Zero-point isotope shift between ¹⁰B⁷⁹Br and ¹¹B⁷⁹Br

The ¹Σ⁺ state of ¹⁰B⁷⁹Br, not rotating, is modelled in cm⁻¹ on the whole line by

H = −4.26869 d²/dx² + V, V = 29760y² − 1100y³ + 3700y⁴ − 600y⁵, y = 1 − e⁻ˣ < 1.

Here x = 1.5(r − 1.903) for a bond length r in Å, and the reduced mass 8.88556 u gives the kinetic coefficient K = 4.26869. V was fitted to CCSD(T)/def2-TZVPP energies from 1.65 to 2.33 Å (rms error 7 cm⁻¹ about its unrounded minimum) and made to keep a single well outside that range; the rounded numbers define H.

For ¹¹B⁷⁹Br (reduced mass 9.6615 u) V is the same and K = 3.92586. With E(K) the lowest eigenvalue, bound Δ = E(4.26869) − E(3.92586), and the rms spread of r in ¹⁰B⁷⁹Br. All claims are about this model, not about experiment.

Bounds, including derived ones and any figure marked "at least", are rounded outwards (lower ones down, upper ones up). Percentages of Δ come from the printed bounds, and ⟨V⟩ is the printed upper bound less the kinetic energy.

Sturm's theorem gives V ≥ 29710(y − 9×10⁻⁵)² − 0.09, a Morse curve, so at each K used below

E(K) ≥ 0.99991√(29710K) − K/4 − 0.09.

This is 354.932 for ¹⁰B⁷⁹Br and 340.419 for ¹¹B⁷⁹Br. The state exp(−px − be⁻ˣ) has kinetic energy Kp/2. For ¹⁰B⁷⁹Br, p = 83.17 and b = 83.7 give 177.51347 and ⟨V⟩ ≈ 178.19400, so E ≤ 355.70747, with energy variance 2.629. For ¹¹B⁷⁹Br, p = 86.77 and b = 87.3 give 170.32344 and ⟨V⟩ ≈ 170.82937, so E ≤ 341.15281, with energy variance 2.282. From V ≥ 29800(y − 0.0003)² − 2, the next levels are at least 1058 and 1014.9. Temple's inequality subtracts 2.629/702.29 and 2.282/673.75, leaving the lower bounds 355.70371 and 341.14941.

Subtracting gives 13.7 ≤ Δ ≤ 15.3 with the Morse bound. But H is linear in K, so E(K) is concave, and the slope Δ/0.34283 lies between those of chords reaching a distance h further out on either side, to fictitious masses. Errors in E are then multiplied by 0.34283/h, while curvature costs more as h grows. With h = 0.6, the Morse formula gives E(4.86869) ≥ 378.985 and E(3.32586) ≥ 313.392, so

(378.985 − 355.70747)/0.6 ≤ Δ/0.34283 ≤ (341.15281 − 313.392)/0.6, or 13.3 ≤ Δ ≤ 15.9.

The table repeats this with three grades of bound on E, each also calculated at the fictitious masses. The last multiplies the trial state by a sextic in y (6 ms per mass), which gives [355.7064012, 355.7064013] and [341.1518101, 341.1518103] for the two real ones.

Δ from | Morse | Temple | Temple, 7 functions
subtraction | [13.7, 15.3] | [14.5509, 14.5581] | [14.5545909, 14.5545912]
h = 2 | [12.7, 17.6] | [12.8, 17.5] | [12.8, 17.5]
h = 0.6 | [13.3, 15.9] | [13.7, 15.5] | [13.7, 15.5]
h = 0.2 | [12.7, 16.3] | [14.08, 15.07] | [14.09, 15.07]
h = 0.04 | [7, 22] | [14.18, 14.94] | [14.22, 14.91]
h = 0.008 | [−20, 47] | [14.08, 15.03] | [14.24, 14.88]

With the Morse bound, subtraction (11% of Δ) beats the best chords (18%, at h = 0.6). With Temple's, subtraction (0.049% of Δ) beats the best chords (5.2%, at h = 0.04). With 7 functions, subtraction (2.1×10⁻⁶% of Δ) beats the best chords (4.4%, at h = 0.008). The table's best ends give 14.5545909 ≤ Δ ≤ 14.5545912 cm⁻¹. The harmonic rule √29760·(√4.26869 − √3.92586) = 14.6121 is too high by at least 0.057; less the Morse term 0.34283/4 it is 14.5264, too low by at least 0.028.

The slope dE/dK is ⟨−d²/dx²⟩. Chords to K = 4.26869 ± 0.004, with 11 functions, put it between 41.5707 and 41.5904, so Heisenberg's inequality gives Var x ≥ 1/(4·41.5904). In the other direction, the sum rule Σₙ(Eₙ − E₀)|x₀ₙ|² = 4.26869 gives Var x ≤ 4.26869/(E₁ − E₀). From V ≥ 29800y² − 6, E₂ ≥ 1750, and Lehmann's method with 10 functions proves E₁ − E₀ ≥ 705.381. Dividing by the scale 1.5 Å⁻¹, the rms spread of r in ¹⁰B⁷⁹Br lies in [5.168, 5.187] pm. A grid solution has 5.178 pm, with 0.65% of the sum rule beyond n = 1 (both uncertified). The harmonic value 5.15892 pm is too low by at least 0.0090 pm.

Gaps and ratios use the printed bounds unless stated. Intermediate decimals and uncertified values are each rounded from full precision.